Inner projections for two electrons on a 3-sphere

Two electrons on the surface of a 3-sphere in ℝ⁴ have H = −½(∇₁² + ∇₂²) + V, with V = 3/r along the chord r, for unit radius. For a radius of 3 bohr the energy is E/9 hartree. E is the third level of symmetry ³Dᵉ, whose states are functions of r times x₁y₁ − x₂y₂.

Bounds are rounded outwards (lower ones down, upper ones up). Gaps come from the printed numbers.

Write the state as f(r) times the free state with orbital momenta 0 and 2. On f, H = 4 + K + V, and means ⟨…⟩ have the weight r⁴(4 − r²)^(3/2) on [0, 2]. Here Krᵏ = ¼k(k + 8) rᵏ − k(k + 3) rᵏ⁻², so Kr = −4/r + (9/4)r, Kr² = −10 + 5r², Kr³ = −18r + (33/4)r³ and Kr⁴ = −28r² + 12r⁴. Its levels are 0, 5, 12, 21, 32, … ⟨Krᵏ⟩ = 0 and ⟨r⟩ = μ = (4096/945)/π ≈ 1.379680 give ⟨r⁻¹⟩ = (9/16)μ, ⟨r²⟩ = 2, ⟨r³⟩ = (24/11)μ, ⟨r⁴⟩ = 14/3, ⟨r⁵⟩ = (768/143)μ, ⟨r⁶⟩ = 12, ⟨r⁷⟩ = (2048/143)μ, ⟨r⁸⟩ = 33 and ⟨r⁹⟩ = (98304/2431)μ.

Schwarz's inequality gives V ≥ |g⟩⟨g|/⟨g²/V⟩ for any g. Choosing g = (K − ε)f makes this weaker repulsion solvable: it lifts as many of K's levels above ε as the quadratic form G = ⟨fg⟩ + ⟨g²/V⟩ has negative directions. Try f = 1 − (6/5)r² + (3/10)r⁴, with Kf = 12 − (72/5)r² + (18/5)r⁴ and 1/V = r/3:
⟨f²⟩ = ⟨1 − (12/5)r² + (51/25)r⁴ − (18/25)r⁶ + (9/100)r⁸⟩ = 1 − 24/5 + 238/25 − 216/25 + 297/100 = 1/20
⟨rf²⟩ = ⟨r − (12/5)r³ + (51/25)r⁵ − (18/25)r⁷ + (9/100)r⁹⟩ = μ − (288/55)μ + (39168/3575)μ − (36864/3575)μ + (221184/60775)μ = (2887/60775)μ.
So G ≈ 0.021846(ε − 12)² − 0.050000(ε − 12), negative from 12.000 to 14.289. Hence E − 4 ≥ 14.288.

At ε = 14.884, one of three levels must be lifted:
f = 1 + 0.1849r − 0.003962r² − 1.912r³ + 0.9679r⁴
g ≈ −0.7396/r − 14.8444 + 32.08r − 27.062r² + 12.6842r³ − 2.79142r⁴ (used unrounded)
⟨fg⟩ ≈ −0.2950465
⟨g²/V⟩ ≈ 0.2950421.
G ≈ −0.0000044 < 0, so E − 4 ≥ 14.884. Bazley's projection on 3, 4, 8, 16 and 32 of K's eigenfunctions gives 14.580, 14.800, 14.8812, 14.88729 and 14.887770.

Building f from the first n of 1, r, r², …, with Rayleigh–Ritz in the same, encloses E − 4. Gaps are relative to V's shift of this level, about 2.89.
n | lower | upper | gap | time
6 | 14.8878064 | 14.8878085 | 7.3×10⁻⁵% | 30 ms
8 | 14.88780835101 | 14.88780835112 | 3.8×10⁻⁹% | 40 ms
So 18.88780835101 ≤ E ≤ 18.88780835112.